Bounds on the charge gap of a C₁₀H₁₀ hydrocarbon with one square in the Hubbard model

The molecule is C₁₀H₁₀, with the SMILES C=CC(C=C)=CC1=CC=C1. Its 10 carbons, numbered in that order, have one π orbital each, and the 10 bonds are 1–2–3–4–5, 6–7–8–9–10, 3–6 and 7–10. The Hamiltonian is H = −Σ tᵢⱼhᵢⱼ + U Σ nᵢ↑nᵢ↓, where hᵢⱼ = Σσ (c†ᵢσ cⱼσ + h.c.) hops along a bond. The hopping tᵢⱼ is 1.1 on 1–2, 3–6 and 4–5, 0.9 on 2–3, 3–4 and 6–7, and 1 on the other bonds, with U = 2.

E(N) is the lowest energy of this finite lattice model with N π electrons and any spin. We bound Δ = E(11) + E(9) − 2E(10), the model's ionization energy less its electron affinity.

Bounds are rounded outwards (lower ones down, upper ones up). Differences and percentages come from the printed numbers.

The Hückel levels are ±2.2051, ±1.8291, ±1.1000, ±0.8011 and 0 (twice), so 10 free electrons leave an open shell, with two in the two orbitals at 0. The graph is bipartite, so particle–hole symmetry gives E(11) = E(9) + 2.

energy | N = 9 | N = 10 | N = 11 | second difference
free electrons | −11.8706 | −11.8706 | −11.8706 | 0.0000
least interaction energy | 0 | 0 | 2 | 2
best determinant found (upper bounds) | −8.090 | −7.437 | −6.090 | 0.694
Lanczos vector (upper bounds) | −8.715 | −8.067 | −6.715 | 0.704

The Lanczos vectors have spins 1/2, 0 and 1/2. To prove Δ > 0, lower bounds on E(9) and E(11) must add up to more than 2×(−8.067) = −16.134. For each N we minimize ⟨H⟩ over moments for which ⟨A†B⟩ is a positive semidefinite matrix and ⟨A†(Σnᵢ − N)⟩ = 0, averaging over the four permutations of the atoms that preserve H, and verify the dual solution in interval arithmetic. For N = 9 and 11 every multiplet has a member with total Sᶻ = ½, so that is fixed too. Rung 0 draws A and B from 1, cᵢσ, nᵢ, nᵢ↑nᵢ↓, cᵢ↑cᵢ↓ and the spins Sᵢ, and each later rung adds a family, all together with adjoints, spin-rotated images and i ↔ j.

rung | added | most moments | seconds | E(9) ≥ | E(10) ≥ | E(11) ≥ | Δ ≥ | Δ ≤
0 | – | 337 | 0.6 | −11.871 | −11.871 | −9.871 | −5.608 | 8.312
1 | nᵢ↓cᵢ↑ on the 10 atoms | 481 | 0.6 | −9.268 | −8.620 | −7.268 | −0.402 | 1.810
2 | Sᶻᵢcⱼ↑ + S⁻ᵢcⱼ↓ on the 10 bonds | 937 | 2.0 | −8.943 | −8.257 | −6.943 | 0.248 | 1.084
3 | Sᶻᵢcₖ↑ + S⁻ᵢcₖ↓ on the 10 pairs i, k two bonds apart | 1682 | 10 | −8.829 | −8.166 | −6.829 | 0.476 | 0.902
4 | c†ⱼ↓cᵢ↑cᵢ↓ on the 10 bonds | 2530 | 23 | −8.817 | −8.161 | −6.817 | 0.500 | 0.892
5 | nᵢcⱼ↑ on the 10 bonds | 3563 | 54 | −8.776 | −8.136 | −6.776 | 0.582 | 0.842

Rung 2 is the first to prove Δ > 0. By the last, 10 electrons are favoured over both 9 and 11 for every chemical potential between −8.067 + 8.776 = 0.709 and −6.776 + 8.067 = 1.291. The last brackets on the three energies are 0.061, 0.069 and 0.061 wide, which makes that on Δ 0.260 wide, or 37% of the trial states' |Δ|.

Rung 4 gives these bounds when it is told less about the sector.

rung 4 with | E(9) ≥ | E(10) ≥ | E(11) ≥ | Δ ≥ | Δ ≤
no condition on Sᶻ | −8.838 | −8.161 | −6.838 | 0.458 | 0.892
only ⟨Σnᵢ⟩ = N | −8.839 | −8.161 | −6.839 | 0.456 | 0.892

These are some of the last rung's uncertified moments, with the symmetry-averaged trial states' in brackets.

moment | N = 9 | N = 10 | N = 11
⟨n₁⟩ | 0.915 (0.908) | 1.000 (1.000) | 1.085 (1.092)
⟨n₂⟩ | 0.954 (0.957) | 1.000 (1.000) | 1.046 (1.043)
⟨n₃⟩ | 0.838 (0.819) | 1.000 (1.000) | 1.162 (1.181)
⟨n₆⟩ | 0.909 (0.919) | 1.000 (1.000) | 1.091 (1.081)
⟨n₇⟩ | 0.810 (0.777) | 1.000 (1.000) | 1.190 (1.223)
⟨n₈⟩ | 0.934 (0.969) | 1.000 (1.000) | 1.066 (1.031)
⟨n₉⟩ | 0.836 (0.815) | 1.000 (1.000) | 1.164 (1.185)
Σ⟨nᵢ↑nᵢ↓⟩ | 1.192 (1.246) | 1.483 (1.502) | 2.192 (2.246)

For other values of U rung 4 gives:

U | E(9) | E(10) | E(11) | Δ ≥ | trial Δ | Δ ≤
1 | [−10.153, −10.121] | [−9.822, −9.763] | [−9.153, −9.121] | 0.220 | 0.284 | 0.402
4 | [−7.028, −6.764] | [−5.830, −5.713] | [−3.028, −2.764] | 1.370 | 1.898 | 2.132
8 | [−5.275, −4.863] | [−3.481, −3.400] | [2.725, 3.137] | 4.250 | 5.074 | 5.236
16 | [−4.070, −3.561] | [−1.841, −1.809] | [11.930, 12.439] | 11.478 | 12.496 | 12.560